Anticommuting sets for an Ising–XXZ model on an open chain of five sites

Each site has a spin ½ with Pauli matrices X, Y, Z, and a string is a product of these. Enclose the lowest eigenvalue E₀ of
  (a) H = 4Z₁Z₂ + Z₂Z₃ + 3Z₃Z₄ + 3Z₄Z₅ + 2X₂X₃ + 2Y₂Y₃ + X₄X₅ + Y₄Y₅
  (b) H = 2Z₁Z₂ + 2Z₂Z₃ + 2Z₃Z₄ + 2Z₄Z₅ + X₃X₄ + Y₃Y₄ + 2X₁X₂ + 2Y₁Y₂
  (c) H = Z₁Z₂ + 4Z₂Z₃ + 4Z₃Z₄ + Z₄Z₅ + 2X₂X₃ + 2Y₂Y₃ + 4X₄X₅ + 4Y₄Y₅

Bounds are rounded outwards (lower ones down, upper ones up). Percentages come from the rounded numbers as printed.

(a) Giving each term its own lowest eigenvalue, E₀ ≥ −17. These terms anticommute:
  Z₁Z₂ with X₂X₃, Y₂Y₃
  Z₃Z₄ with X₂X₃, Y₂Y₃, X₄X₅, Y₄Y₅
A sum Σ aP of mutually anticommuting strings squares to Σ a², so it is at least −√(Σ a²). Splitting the terms into such groups,
  4Z₁Z₂ + 2X₂X₃ ≥ −√(16 + 4) = −2√5
  2Y₂Y₃ + 3Z₃Z₄ ≥ −√(4 + 9) = −√13
  Z₂Z₃ + X₄X₅ + 3Z₄Z₅ + Y₄Y₅ ≥ −6 (term by term)
and E₀ ≥ −6 − 2√5 − √13 ≥ −14.0777.

Putting a = ⟨P⟩ gives Σ⟨P⟩² ≤ 1 on any such set. These inequalities can be added with weights, even where the sets overlap. The weighted sets
  6 × {Z₁Z₂, X₂X₃}
  2 × {Z₂Z₃}
  4 × {Z₁Z₂, Y₂Y₃}
  2 × {Z₃Z₄, Y₂Y₃}
  3 × {Z₃Z₄, X₄X₅}
  6 × {Z₄Z₅}
  3 × {Z₃Z₄, Y₄Y₅}
add up to 10⟨Z₁Z₂⟩² + 2⟨Z₂Z₃⟩² + 8⟨Z₃Z₄⟩² + 6⟨Z₄Z₅⟩² + 6⟨X₂X₃⟩² + 6⟨Y₂Y₃⟩² + 3⟨X₄X₅⟩² + 3⟨Y₄Y₅⟩² ≤ 26. By Cauchy–Schwarz, with each squared coupling divided by its coefficient in that sum,
  ⟨H⟩² ≤ 26·(16/10 + 1/2 + 9/8 + 9/6 + 4/6 + 4/6 + 1/3 + 1/3) = 3497/20,
so E₀ ≥ −13.2231.

For an upper bound, take these blocks side by side (unnormalized, with Z = 1 on ↑):
  |↑↑↓⟩ − 3|↑↓↑⟩ on sites 1, 2 and 3, with ⟨Z₃⟩ = 4/5, ⟨Z₁Z₂⟩ = −4/5, ⟨X₂X₃⟩ = ⟨Y₂Y₃⟩ = −3/5, ⟨Z₂Z₃⟩ = −1
  |↑↓⟩ − 3|↓↑⟩ on sites 4 and 5, with ⟨Z₄⟩ = −4/5, ⟨X₄X₅⟩ = ⟨Y₄Y₅⟩ = −3/5, ⟨Z₄Z₅⟩ = −1
A term's mean is the product of its parts' means in the blocks. This gives ⟨H⟩ = 4·(−4/5) − 1 + 3·(4/5)·(−4/5) + 3·(−1) + 2·(−3/5) + 2·(−3/5) − 3/5 − 3/5 = −12.72.

Hence −13.2231 ≤ E₀ ≤ −12.72, a gap of 4.0% of the trial energy's depth below the spectrum's mean (at 0). Numerically (uncertified) E₀ ≈ −12.8309, so the lower bound has 78% of the slack.

(b) Term by term, E₀ ≥ −14. These terms anticommute:
  Z₂Z₃ with X₃X₄, Y₃Y₄, X₁X₂, Y₁Y₂
  Z₄Z₅ with X₃X₄, Y₃Y₄
Grouping the terms,
  2Y₁Y₂ + 2Z₂Z₃ ≥ −√(4 + 4) = −2√2
  Y₃Y₄ + 2Z₄Z₅ ≥ −√(1 + 4) = −√5
  2X₁X₂ + 2Z₁Z₂ + X₃X₄ + 2Z₃Z₄ ≥ −7 (term by term)
and E₀ ≥ −7 − 2√2 − √5 ≥ −12.0645.

The weighted sets
  3 × {Z₁Z₂}
  3 × {Z₂Z₃, X₁X₂}
  3 × {Z₂Z₃, Y₁Y₂}
  3 × {Z₃Z₄}
  2 × {Z₄Z₅, X₃X₄}
  2 × {Z₄Z₅, Y₃Y₄}
add up to 3⟨Z₁Z₂⟩² + 6⟨Z₂Z₃⟩² + 3⟨Z₃Z₄⟩² + 4⟨Z₄Z₅⟩² + 2⟨X₃X₄⟩² + 2⟨Y₃Y₄⟩² + 3⟨X₁X₂⟩² + 3⟨Y₁Y₂⟩² ≤ 16. By Cauchy–Schwarz,
  ⟨H⟩² ≤ 16·(4/3 + 4/6 + 4/3 + 4/4 + 1/2 + 1/2 + 4/3 + 4/3) = 128,
so E₀ ≥ −8√2 ≥ −11.3138.

For an upper bound, start from the uniform mixture with X₁X₂ = Y₁Y₂ = Z₃Z₄ = Z₄Z₅ = −1. With c = cos θ and s = sin θ, U = exp(iθG/2) has U†PU = cP + i·sPG if P anticommutes with G. Apply U in turn for
  G = X₃Y₄Z₅, c₁ = 21/29, s₁ = −20/29
  G = X₁Y₂Z₃, c₂ = 12/13, s₂ = 5/13
Only products of the fixed strings have nonzero means in the starting state, so ⟨Z₁Z₂⟩ = ⟨Z₃Z₄⟩ = −1, ⟨Z₂Z₃⟩ = −s₂ = −5/13, ⟨Z₄Z₅⟩ = −c₁ = −21/29, ⟨X₃X₄⟩ = ⟨Y₃Y₄⟩ = s₁c₂ = −240/377, ⟨X₁X₂⟩ = ⟨Y₁Y₂⟩ = −c₂ = −12/13. This gives ⟨H⟩ = 2·(−1) + 2·(−5/13) + 2·(−1) + 2·(−21/29) − 240/377 − 240/377 + 2·(−12/13) + 2·(−12/13) = −4216/377 ≤ −11.1830.

Hence −11.3138 ≤ E₀ ≤ −11.1830, a gap of 1.2% of the trial energy's depth below the spectrum's mean (at 0). Numerically E₀ ≈ −11.2111, so the lower bound has 79% of the slack.

(c) Term by term, E₀ ≥ −22. These terms anticommute:
  Z₁Z₂ with X₂X₃, Y₂Y₃
  Z₃Z₄ with X₂X₃, Y₂Y₃, X₄X₅, Y₄Y₅
Grouping the terms,
  Z₁Z₂ + 2X₂X₃ ≥ −√(1 + 4) = −√5
  4Z₃Z₄ + 4X₄X₅ ≥ −√(16 + 16) = −4√2
  4Z₂Z₃ + 2Y₂Y₃ + Z₄Z₅ + 4Y₄Y₅ ≥ −11 (term by term)
and E₀ ≥ −11 − 4√2 − √5 ≥ −18.8930.

The weighted sets
  2 × {Z₁Z₂, X₂X₃}
  4 × {Z₂Z₃}
  2 × {Z₃Z₄, Y₂Y₃}
  4 × {Z₃Z₄, X₄X₅}
  1 × {Z₄Z₅}
  4 × {Z₃Z₄, Y₄Y₅}
add up to 2⟨Z₁Z₂⟩² + 4⟨Z₂Z₃⟩² + 10⟨Z₃Z₄⟩² + ⟨Z₄Z₅⟩² + 2⟨X₂X₃⟩² + 2⟨Y₂Y₃⟩² + 4⟨X₄X₅⟩² + 4⟨Y₄Y₅⟩² ≤ 17. By Cauchy–Schwarz,
  ⟨H⟩² ≤ 17·(1/2 + 16/4 + 16/10 + 1 + 4/2 + 4/2 + 16/4 + 16/4) = 3247/10,
so E₀ ≥ −18.0195.

For an upper bound, start from the uniform mixture with X₂X₃ = Z₂Z₃ = X₄X₅ = Y₄Y₅ = −1. Apply U for
  G = X₂Y₃Z₄, c₁ = 24/25, s₁ = 7/25
Then ⟨Z₁Z₂⟩ = 0, ⟨Z₂Z₃⟩ = ⟨Z₄Z₅⟩ = −1, ⟨Z₃Z₄⟩ = −s₁ = −7/25, ⟨X₂X₃⟩ = ⟨Y₂Y₃⟩ = ⟨X₄X₅⟩ = ⟨Y₄Y₅⟩ = −c₁ = −24/25. This gives ⟨H⟩ = 4·(−1) + 4·(−7/25) − 1 + 2·(−24/25) + 2·(−24/25) + 4·(−24/25) + 4·(−24/25) = −17.64.

Hence −18.0195 ≤ E₀ ≤ −17.64, a gap of 2.2% of the trial energy's depth below the spectrum's mean (at 0). Numerically E₀ ≈ −17.7849, so the lower bound has 62% of the slack.